From DQG towards DQG+T1+T2, one inequality at a time: nitric acid (HNO₃), (6e, 5o)

The model geometry is planar Cs, with these bond lengths in Å: N–O1 1.38; N–O2 1.19; N–O3 1.20; O1–H 0.97. Angles: O2–N–O1 114°, O3–N–O1 116°, H–O1–N 104°. Dihedral: O2–N–O1–H 180°. H is the Coulomb Hamiltonian of 6 electrons in the 5 natural orbitals of a ¹A′ CASSCF/def2-SVP solution, with 13 inner orbitals (12 a′, 1 a″) kept full. This finite model is defined by its integrals in double precision, and its lower bounds say nothing about the continuum.

Orbitals (Cs labels; main atomic weights):
1 (a″): π(N–O3); N 2p 47%, O3 2p 44%
2 (a′): σ(N–O2); O2 2p 56%, N 2p 28%
3 (a″): mixed π; O2 2p 63%, O3 2p 31%
4 (a″): π*(N–O2, N–O3); N 2p 44%, O2 2p 29%
5 (a′): σ*(N–O2); O2 2p 35%, N 2p 23%, N 2s 22%

The determinant Φ with occupations |22200⟩ lies at −279.2171 hartree. E is H's lowest singlet eigenvalue, in millihartree (mEh) from there, and −E will be called the correlation energy. Starting from the DQG lower bound, how much does each short violated inequality of type T1 or T2 buy?

Energy bounds are rounded outwards (lower ones down, upper ones up). The gaps and percentages that follow come from the printed numbers.

⟨H⟩ is linear in the one- and two-electron density matrices (the moments), so its minimum under conditions that every state obeys is a lower bound, here certified in interval arithmetic. The minimizing moments are called the optimum. With annihilators a, occupations n = a†a and their total N, ⟨B†B⟩ ≥ 0 for any linear combination B of monomials aa (D), a†a† (Q) or a†a (G). For aaa (T1) or a†aa (T2), the three-electron terms cancel in ⟨B†B + BB†⟩ ≥ 0. The moments are spin-invariant, and obey the sum rules ⟨X(N − 6)⟩ = ⟨XS_z⟩ = 0 for X = 1 or a†a.

Full CI (28 ¹A′ functions) gives a state Ψ with the leading weights |22200⟩ 0.944, |22020⟩ 0.031, |21111⟩ 0.0088, |02220⟩ 0.0062, |20202⟩ 0.0051, |11211⟩ 0.0034 and occupations 1.983, 1.976, 1.927, 0.089, 0.025. Ψ proves E ≤ −89.6378 and is numerically exact, so a lower bound's gap to that is its own slack. DQG gives E ≥ −92.01, a gap of 2.6% of the correlation energy, and DQG+T1+T2 gives E ≥ −89.7973 (0.18%, in 0.4 s). Each step below finds a few monomials that expose a violation in the last optimum, imposes the condition on all their combinations (a small block of its matrix), and minimizes again. Progress is given as a share of the way from DQG to DQG+T1+T2. Moments are uncertified, and those of the DQG optimum include the occupations 1.982, 1.974, 1.925, 0.093, 0.027.

Step 1. The optimum violates T2 on orbitals 2 [σ(N–O2)], 4 [π*(N–O2, N–O3)] and 5 [σ*(N–O2)]. For B = a†₄↓a₅↑a₂↑ (braces are anticommutators), {B†, B} = n₂↑(1−n₄↓)n₅↑ + (1−n₂↑)n₄↓(1−n₅↑) = n₄↓ − n₂↑n₄↓ + n₂↑n₅↑ − n₄↓n₅↑ has the mean 0.0005 in Ψ, but −0.0008 in that optimum. Then E ≥ −91.96, up by 0.05, and 2.3% of the way.

Step 2. The optimum violates T2 on orbitals 1 [π(N–O3)], 2 [σ(N–O2)], 3 [mixed π], 4 [π*(N–O2, N–O3)] and 5 [σ*(N–O2)]. Take B₁ = a†₃↓a₄↑a₂↑, B₂ = a†₁↓a₄↑a₂↑ and B₃ = a†₄↓a₅↑a₄↑.
rounded mean of | Ψ | after step 1
{B₁†, B₁} = n₂↑(1−n₃↓)n₄↑ + (1−n₂↑)n₃↓(1−n₄↑) = n₃↓ − n₂↑n₃↓ + n₂↑n₄↑ − n₃↓n₄↑ | 0.0373 | 0.0385
{B₂†, B₂} = (1−n₁↓)n₂↑n₄↑ + n₁↓(1−n₂↑)(1−n₄↑) | 0.0143 | 0.0145
{B₃†, B₃} = n₄↑(1−n₄↓)n₅↑ + (1−n₄↑)n₄↓(1−n₅↑) | 0.0038 | 0.0028
{B₁†, B₂} = −[n₂↑n₄↑ − (1−n₂↑)(1−n₄↑)]a†₁↓a₃↓ = (1 − n₂↑ − n₄↑)a†₁↓a₃↓ | 0.0047 | 0.0044
{B₁†, B₃} = −[n₄↑ + (1−n₄↑)]a†₂↑a†₄↓a₅↑a₃↓ = −a†₂↑a†₄↓a₅↑a₃↓ | −0.0092 | −0.0103
{B₂†, B₃} = −[n₄↑ + (1−n₄↑)]a†₂↑a†₄↓a₅↑a₁↓ = −a†₂↑a†₄↓a₅↑a₁↓ | 0.0027 | 0.0030
For B = B₁ − B₂ + 3B₃, the last column gives ⟨B†B + BB†⟩ = 0.0385 + 0.0145 + 9×0.0028 − 2×0.0044 − 6×0.0103 − 6×0.0030 = −0.0104, against 0.0050 in Ψ. Then E ≥ −91.83, up by 0.13, and 8.1% of the way.

Step 3. The optimum violates T2 on orbitals 2 [σ(N–O2)], 3 [mixed π], 4 [π*(N–O2, N–O3)] and 5 [σ*(N–O2)]. Take B₁ = a†₂↓a₃↑a₂↑ and B₂ = a†₄↓a₅↑a₂↑.
rounded mean of | Ψ | after step 2
{B₁†, B₁} = n₂↑(1−n₂↓)n₃↑ + (1−n₂↑)n₂↓(1−n₃↑) = n₂↓ − n₂↑n₂↓ + n₂↑n₃↑ − n₂↓n₃↑ | 0.0049 | 0.0054
{B₂†, B₂} = n₂↑(1−n₄↓)n₅↑ + (1−n₂↑)n₄↓(1−n₅↑) | 0.0005 | 0.0000
{B₁†, B₂} = [n₂↑ + (1−n₂↑)]a†₃↑a†₄↓a₅↑a₂↓ = a†₃↑a†₄↓a₅↑a₂↓ | −0.0010 | −0.0019
In the last column B₂ has a mean square of about zero, which by Cauchy–Schwarz leaves no room for such a cross term. For B = B₁ + 2B₂, ⟨B†B + BB†⟩ = 0.0054 + 4×0.0000 − 4×0.0019 = −0.0022, against 0.0029 in Ψ. Then E ≥ −91.74, up by 0.09, and 12% of the way.

Step 4. The optimum violates T2 on orbitals 2 [σ(N–O2)], 4 [π*(N–O2, N–O3)] and 5 [σ*(N–O2)]. Take B₁ = a†₄↓a₄↑a₂↑ and B₂ = a†₅↓a₅↑a₂↑.
rounded mean of | Ψ | after step 3
{B₁†, B₁} = n₂↑n₄↑(1−n₄↓) + (1−n₂↑)(1−n₄↑)n₄↓ = n₄↓ + n₂↑n₄↑ − n₂↑n₄↓ − n₄↑n₄↓ | 0.0077 | 0.0079
{B₂†, B₂} = n₂↑n₅↑(1−n₅↓) + (1−n₂↑)(1−n₅↑)n₅↓ | 0.0007 | 0.0003
{B₁†, B₂} = [n₂↑ + (1−n₂↑)]a†₄↑a†₅↓a₅↑a₄↓ = a†₄↑a†₅↓a₅↑a₄↓ | −0.0023 | −0.0024
In the last column the cross term's size exceeds the Cauchy–Schwarz limit √(0.0079×0.0003) = 0.0015. For B = B₁ + 3B₂, ⟨B†B + BB†⟩ = 0.0079 + 9×0.0003 − 6×0.0024 = −0.0038, against 0.0002 in Ψ. Then E ≥ −91.61, up by 0.13, and 18% of the way.

Step 5. The optimum violates T1 on orbitals 1 [π(N–O3)], 2 [σ(N–O2)], 3 [mixed π], 4 [π*(N–O2, N–O3)] and 5 [σ*(N–O2)]. Take B₁ = a₅↑a₄↑a₃↓, B₂ = a₅↑a₄↑a₁↓ and B₃ = a₅↓a₅↑a₂↑.
rounded mean of | Ψ | after step 4
{B₁†, B₁} = n₃↓n₄↑n₅↑ + (1−n₃↓)(1−n₄↑)(1−n₅↑) = 1 − n₃↓ − n₄↑ − n₅↑ + n₃↓n₄↑ + n₃↓n₅↑ + n₄↑n₅↑ | 0.00349 | 0.00397
{B₂†, B₂} = n₁↓n₄↑n₅↑ + (1−n₁↓)(1−n₄↑)(1−n₅↑) | 0.00296 | 0.00323
{B₃†, B₃} = n₂↑n₅↑n₅↓ + (1−n₂↑)(1−n₅↑)(1−n₅↓) | 0.00048 | 0.00050
{B₁†, B₂} = [n₄↑n₅↑ − (1−n₄↑)(1−n₅↑)]a†₃↓a₁↓ = −(1 − n₄↑ − n₅↑)a†₃↓a₁↓ | −0.00068 | −0.00036
{B₁†, B₃} = −[n₅↑ + (1−n₅↑)]a†₃↓a†₄↑a₅↓a₂↑ = −a†₃↓a†₄↑a₅↓a₂↑ | 0.00105 | 0.00157
{B₂†, B₃} = −[n₅↑ + (1−n₅↑)]a†₁↓a†₄↑a₅↓a₂↑ = −a†₁↓a†₄↑a₅↓a₂↑ | −0.00074 | −0.00137
For B = B₁ − B₂ − 2B₃, the last column gives ⟨B†B + BB†⟩ = 0.00397 + 0.00323 + 4×0.00050 + 2×0.00036 − 4×0.00157 − 4×0.00137 = −0.00184, against 0.00257 in Ψ. Then E ≥ −91.52, up by 0.09, and 22% of the way.

Step 6. The optimum violates T2 on orbitals 2 [σ(N–O2)], 4 [π*(N–O2, N–O3)] and 5 [σ*(N–O2)]. Take B₁ = a†₄↓a₅↑a₄↑ and B₂ = a†₂↓a₅↑a₂↑.
rounded mean of | Ψ | after step 5
{B₁†, B₁} = n₄↑(1−n₄↓)n₅↑ + (1−n₄↑)n₄↓(1−n₅↑) = n₄↓ − n₄↑n₄↓ + n₄↑n₅↑ − n₄↓n₅↑ | 0.00379 | 0.00377
{B₂†, B₂} = n₂↑(1−n₂↓)n₅↑ + (1−n₂↑)n₂↓(1−n₅↑) | 0.00071 | 0.00051
{B₁†, B₂} = [n₅↑ + (1−n₅↑)]a†₂↓a†₄↑a₄↓a₂↑ = a†₂↓a†₄↑a₄↓a₂↑ | 0.00160 | 0.00180
In the last column the cross term's size exceeds the Cauchy–Schwarz limit √(0.00377×0.00051) = 0.00139. For B = B₁ − 2B₂, ⟨B†B + BB†⟩ = 0.00377 + 4×0.00051 − 4×0.00180 = −0.00139, against 0.00023 in Ψ. Then E ≥ −91.50, up by 0.02, and 23% of the way.

Step 7. The optimum violates T1 on orbitals 1 [π(N–O3)], 3 [mixed π] and 4 [π*(N–O2, N–O3)]. Take B₁ = a₃↓a₃↑a₁↑, B₂ = a₄↓a₄↑a₁↑ and B₃ = a₄↓a₃↑a₁↑.
rounded mean of | Ψ | after step 6
{B₁†, B₁} = n₁↑n₃↑n₃↓ + (1−n₁↑)(1−n₃↑)(1−n₃↓) = 1 − n₁↑ − n₃↑ − n₃↓ + n₁↑n₃↑ + n₁↑n₃↓ + n₃↑n₃↓ | 0.95085 | 0.95040
{B₂†, B₂} = n₁↑n₄↑n₄↓ + (1−n₁↑)(1−n₄↑)(1−n₄↓) | 0.03201 | 0.03215
{B₃†, B₃} = n₁↑n₃↑n₄↓ + (1−n₁↑)(1−n₃↑)(1−n₄↓) | 0.00588 | 0.00563
{B₁†, B₂} = [n₁↑ + (1−n₁↑)]a†₃↑a†₃↓a₄↓a₄↑ = a†₃↑a†₃↓a₄↓a₄↑ | −0.17172 | −0.17334
{B₁†, B₃} = [n₁↑n₃↑ − (1−n₁↑)(1−n₃↑)]a†₃↓a₄↓ = −(1 − n₁↑ − n₃↑)a†₃↓a₄↓ | 0.00191 | 0.00318
{B₂†, B₃} = [n₁↑n₄↓ − (1−n₁↑)(1−n₄↓)]a†₄↑a₃↑ = −(1 − n₁↑ − n₄↓)a†₄↑a₃↑ | −0.00191 | −0.00280
For B = 2B₁ + 11B₂ + 4B₃, the last column gives ⟨B†B + BB†⟩ = 4×0.95040 + 121×0.03215 + 16×0.00563 − 44×0.17334 + 16×0.00318 − 88×0.00280 = −0.04065, against 0.07749 in Ψ. Then E ≥ −91.49, up by 0.01, and 24% of the way.

Step 8. The optimum violates T2 on orbitals 1 [π(N–O3)], 2 [σ(N–O2)], 3 [mixed π] and 5 [σ*(N–O2)]. Take B₁ = a†₃↓a₂↑a₁↑, B₂ = a†₁↓a₃↑a₂↑ and B₃ = a†₅↓a₅↑a₂↑.
rounded mean of | Ψ | after step 7
{B₁†, B₁} = n₁↑n₂↑(1−n₃↓) + (1−n₁↑)(1−n₂↑)n₃↓ = n₃↓ + n₁↑n₂↑ − n₁↑n₃↓ − n₂↑n₃↓ | 0.03306 | 0.03382
{B₂†, B₂} = (1−n₁↓)n₂↑n₃↑ + n₁↓(1−n₂↑)(1−n₃↑) | 0.00885 | 0.00892
{B₃†, B₃} = n₂↑n₅↑(1−n₅↓) + (1−n₂↑)(1−n₅↑)n₅↓ | 0.00071 | 0.00063
{B₁†, B₂} = [n₂↑ + (1−n₂↑)]a†₁↑a†₁↓a₃↓a₃↑ = a†₁↑a†₁↓a₃↓a₃↑ | 0.01391 | 0.01443
{B₁†, B₃} = −[n₂↑ + (1−n₂↑)]a†₁↑a†₅↓a₅↑a₃↓ = −a†₁↑a†₅↓a₅↑a₃↓ | 0.00076 | 0.00107
{B₂†, B₃} = [n₂↑ + (1−n₂↑)]a†₃↑a†₅↓a₅↑a₁↓ = a†₃↑a†₅↓a₅↑a₁↓ | −0.00076 | −0.00107
For B = B₁ − 2B₂ − 3B₃, the last column gives ⟨B†B + BB†⟩ = 0.03382 + 4×0.00892 + 9×0.00063 − 4×0.01443 − 6×0.00107 − 12×0.00107 = −0.00181, against 0.00553 in Ψ. Then E ≥ −91.47, up by 0.02, and 24% of the way.

Some later steps, taken in the same way:
step | type | the block's lowest eigenvalue | E ≥ | of the way | gap over −E
10 | T2 | −0.00037 | −91.32 | 31% | 1.9%
15 | T2 | −0.00019 | −91.21 | 36% | 1.8%
20 | T2 | −0.000083 | −91.13 | 40% | 1.7%
30 | T2 | −0.000019 | −91.07 | 42% | 1.6%
32 | T1 | −0.000009 | −91.07 | 42% | 1.6%

At step 10, withdrawing the block of step 1, 2, 3, 4, 5, 6, 7 or 8 would cost under 0.01, under 0.01, under 0.01, 0.07, 0.01, 0.08, under 0.01 or 0.02 mEh. After step 32 the search finds nothing more to add. After step 32, the whole matrices still have an eigenvalue of −0.00096 in T1 and −0.0016 in T2.